A Peierls distortion of the extended Hubbard model on the distorted diamond chain at n = 1

Spin-½ electrons move on an infinite one-dimensional lattice with sites A, B and C in each cell. Each cell's bonds, with the far end's cell offset in brackets, are of two types:
  α (strong sides): A–B, C–A(1), with t = 1, V = 1
  β (weak sides): A–C, B–A(1), with t = 0.7, V = 0.7
Coordination numbers are 4 for A, and 2 for B and C.

  H = Σ_bonds [−t T_ij + V q_i q_j] + Σ_sites (U/2) q_i²,

with T_ij = Σ_σ (c†_iσ c_jσ + h.c.) and q_i = n_i − 1. Here U = 4. There is n = 1 electron per site, and e is the ground-state energy per site. A static distortion multiplies t by 1 + u on A–C, and by 1 − u on B–A(1), at an elastic cost Ku² per site, with |u| ≤ 1. For which K does the minimum of Φ = e(u) + Ku² provably lie at u ≠ 0, and where?

Bounds on e, Φ and |u| are rounded outwards (lower ones down, upper ones up), and the limits on K down. Gaps come from the printed numbers.

Lower bounds come from Anderson's argument. In a symmetry-averaged state equivalent terms have equal means, so one cell of H has the same mean as any cluster operator h with the same total coefficient for each type of term. That mean is at least the lowest level of h over all particle numbers. The equivalent sites are B ~ C. At u ≠ 0 only the symmetries that keep the distortion count, so some types split. The coefficients are optimized on the sites A0 B0 C0 A1, and then on A0 B0 C0 A1 B1 C1 A2, there with T_ij and S_i·S_j allowed on further pairs (S_i the spin at i), in 2 s a point. Sites are named by position, so B1 is site B of cell 1. Upper bounds are from matrix-product states of bond dimension up to 56. The gap between the two is given relative to the energy 0.5738 that the undistorted trial state gains over uncorrelated sites, filled at random so as to minimize just the on-site terms. These have energy 0.

At u = 0, with sites numbered from 1 as listed, the coefficients on four sites round to
  h = −2(T_12 + T_34)/2 − 1.4(T_13 + T_24)/2 + 2(q_1² + q_4²)/2 + 4(q_2² + q_3²)/2 + 2(q_1 q_2 + q_3 q_4)/2 + 1.4(q_1 q_3 + q_2 q_4)/2.
With 0, 1, 2, … electrons the lowest levels are about 9.40, 4.43, 0.30, −1.60, −2.543, −1.60, 0.30, 4.43, 9.40. The proved minimum gives e ≥ −2.5426/3 ≥ −0.8476.

At u = 0.5, the coefficients on four sites round to
  h = −T_12 − T_34 − 1.05 T_13 − 0.35 T_24 + 1.19 q_1² + 0.81 q_4² + 2 q_2² + 2 q_3² + q_1 q_2 + q_3 q_4 + 0.7 q_1 q_3 + 0.7 q_2 q_4.
The levels are about 9.40, 4.34, 0.22, −1.78, −2.704, −1.78, 0.22, 4.34, 9.40. The proved minimum gives e ≥ −2.7042/3 = −0.9014.

The table's other lower bounds, including all those on 7 sites, come from separate certificates that are not shown. Unless stated otherwise, what follows uses the better lower bound in each row.
u | lower bound, 4 sites | lower bound, 7 sites | upper bound | gap
0 | −0.8476 | −0.6010 | −0.5738 | 4.7%
0.1 | −0.8497 | −0.6027 | – | –
0.2 | −0.8561 | −0.6081 | −0.5814 | 4.7%
0.3 | −0.8668 | −0.6173 | −0.5908 | 4.6%
0.4 | −0.8819 | −0.6304 | −0.6040 | 4.6%
0.5 | −0.9014 | −0.6474 | −0.6209 | 4.6%
0.6 | −0.9254 | −0.6682 | −0.6414 | 4.7%
0.8 | −0.9870 | −0.7198 | −0.6924 | 4.8%
1 | −1.0661 | −0.7824 | – | –

The lattice distorts if some trial state has Φ below the lower bound at u = 0:
  u = 0.2: −0.5814 is too high
  u = 0.3: −0.5908 is too high
  u = 0.4: (−0.6010 + 0.6040)/0.4² proves it for K < 0.018
  u = 0.5: (−0.6010 + 0.6209)/0.5² proves it for K < 0.079
  u = 0.6: (−0.6010 + 0.6414)/0.6² proves it for K < 0.112
  u = 0.8: (−0.6010 + 0.6924)/0.8² proves it for K < 0.142
So u ≠ 0 for every K < 0.142. The bound from four sites would prove nothing. If the trial energy at u = 0 were exact, the limit would be 0.190.

A symmetry reverses u, and e is concave in u since H is linear in it. So between grid points e lies above the chords of the lower bounds. At K = 0.11 the best trial state has Φ ≤ −0.6924 + 0.11 × 0.8² ≤ −0.6220.
range of u | slope of the chord | Φ is at least | verdict
0 to 0.1 | −0.017 | −0.6017 | excluded
0.1 to 0.2 | −0.054 | −0.6037 | excluded
0.2 to 0.3 | −0.092 | −0.6074 | excluded
0.3 to 0.4 | −0.131 | −0.6128 | excluded
0.4 to 0.5 | −0.17 | −0.6199 | excluded
0.5 to 0.6 | −0.208 | −0.6286 | possible
0.6 to 0.8 | −0.258 | −0.6494 | possible
0.8 to 1 | −0.313 | −0.6724 | possible
Solving for the crossings, and rounding outwards, leaves 0.52 ≤ |u| ≤ 1.

At K = 0.079, u = 0.8 gives Φ ≤ −0.6418, which leaves 0.61 ≤ |u| ≤ 1. At K = 0.2, u = 0 gives Φ ≤ −0.5738, which leaves every u. At K = 0.7, u = 0 gives Φ ≤ −0.5738, which leaves |u| ≤ 0.24.